Extinction rate of a population with splitting and erosion

Each site of an infinite chain is empty (0) or holds a particle (1). Strings of adjacent sites change as follows:
1 → 0 at rate 1
010 → 101 at rate 1
10 → 00 and 01 → 00 at rate 1.5 each
Bound the gap α above the empty state: the supremum of the rates at which the mean particle number decays exponentially from every finite start.

Bounds are rounded outwards (lower ones down, upper ones up). Percentages come from the printed bounds.

Let [w] count the occurrences of a pattern w, with * for any site, and let a prime denote the expected rate of change. Empty sites can be eliminated, as in [10] = [1] − [11]. Then
[1]′ = −3[1] + [11] + [111]
[11]′ = −5[11] + 2[1*1] + [111] − [1*11] − [11*1] + 2[1111]
[1*1]′ = [1] − 2[11] − 10[1*1] + 6[111] + 2[1**1] + 1.5[1*11] + 1.5[11*1] − 2[1111] − [1**11] + [1*111] − [11**1] + [111*1]
[111]′ = −6[111] + [1*11] + [11*1] + [1111] − 2[11*11] + 2[11111]

Lower bounds. These equations need not close. It is enough to find a combination F, at least a multiple of the particle number, with F′ ≤ −γF in every finite configuration; then α ≥ γ.
- F = [1] has F′ = −3[1] + [11] + [111]. On the configurations 1, 11, 101, 111, 1001, 1011, 1101, 1111, −F′/F is 3.00, 2.50, 3.00, 2.00, 3.00, 2.67, 2.67, 1.75. In general −F′ − F = 2[01] + [011] ≥ 0, so α ≥ 1.
- F = 4[1] + 3[11] has F′ = −12[1] − 11[11] + 6[1*1] + 7[111] − 3[1*11] − 3[11*1] + 6[1111]. On the configurations 1, 11, 101, 111, 1001, 1011, 1101, 1111, −F′/F is 3.00, 3.18, 2.25, 2.50, 3.00, 2.93, 2.93, 2.20. In general −F′ − 1.42F = 0.06[1] + 0.26[01] + 19[011] + 3[0010] + 3[0100] ≥ 0, so α ≥ 1.42.
- F = 4[1] + 5[11] + [1*1] + 8[111] = 4[1] + 5[11] + [101] + 9[111] has F′ = −11[1] − 23[11] − 33[111] + 2[1**1] + 4.5[1*11] + 4.5[11*1] + 16[1111] − [1**11] + [1*111] − [11**1] − 16[11*11] + [111*1] + 16[11111]. On the configurations 1, 11, 101, 111, 1001, 1011, 1101, 1111, −F′/F is 2.75, 3.46, 2.44, 3.61, 2.50, 2.75, 2.75, 3.10. In general −F′ − 2.2F = 0.4[11] + 0.2[001] + 0.8[011] + 7.5[0011] + 27[0111] + 7.5[1100] + [00010] + [01000] + 18[11011] ≥ 0, so α ≥ 2.2.

Upper bounds. Ending the process once its particles span more than 3 sites only speeds the decay. The shapes 1, 11, 101, 111 then have the generator G = [[−5,0,1,0], [5,−5,0,0], [8,0,−10,0], [0,5,1,−6]]. The vector f = (4, 15, 5, 34) has −Gf = (15, 55, 18, 124) ≤ 3.75f, so α ≤ 3.75. Widths 2, 4, 6, 9, 12 with f optimized give 5.00, 3.09, 2.889, 2.87116, 2.87071 (the last in 3 s).

An F with F′ ≥ −γF likewise gives α ≤ γ. Linear programs over the patterns up to each length, verified in integers, give:
length | α ≥ | α ≤ | seconds
1 | 1.00 | 3.00 | 0.2
2 | 1.43 | 3.00 | 0.2
3 | 2.23 | 2.913 | 0.2
4 | 2.73 | 2.901 | 0.2
5 | 2.851 | 2.8753 | 0.3
6 | 2.8669 | 2.8715 | 0.8
8 | 2.87045 | 2.87070 | 19

So 2.87045 ≤ α ≤ 2.87070, a width of 0.0087% of the upper bound. Counts of single sites reach 35% of the upper bound.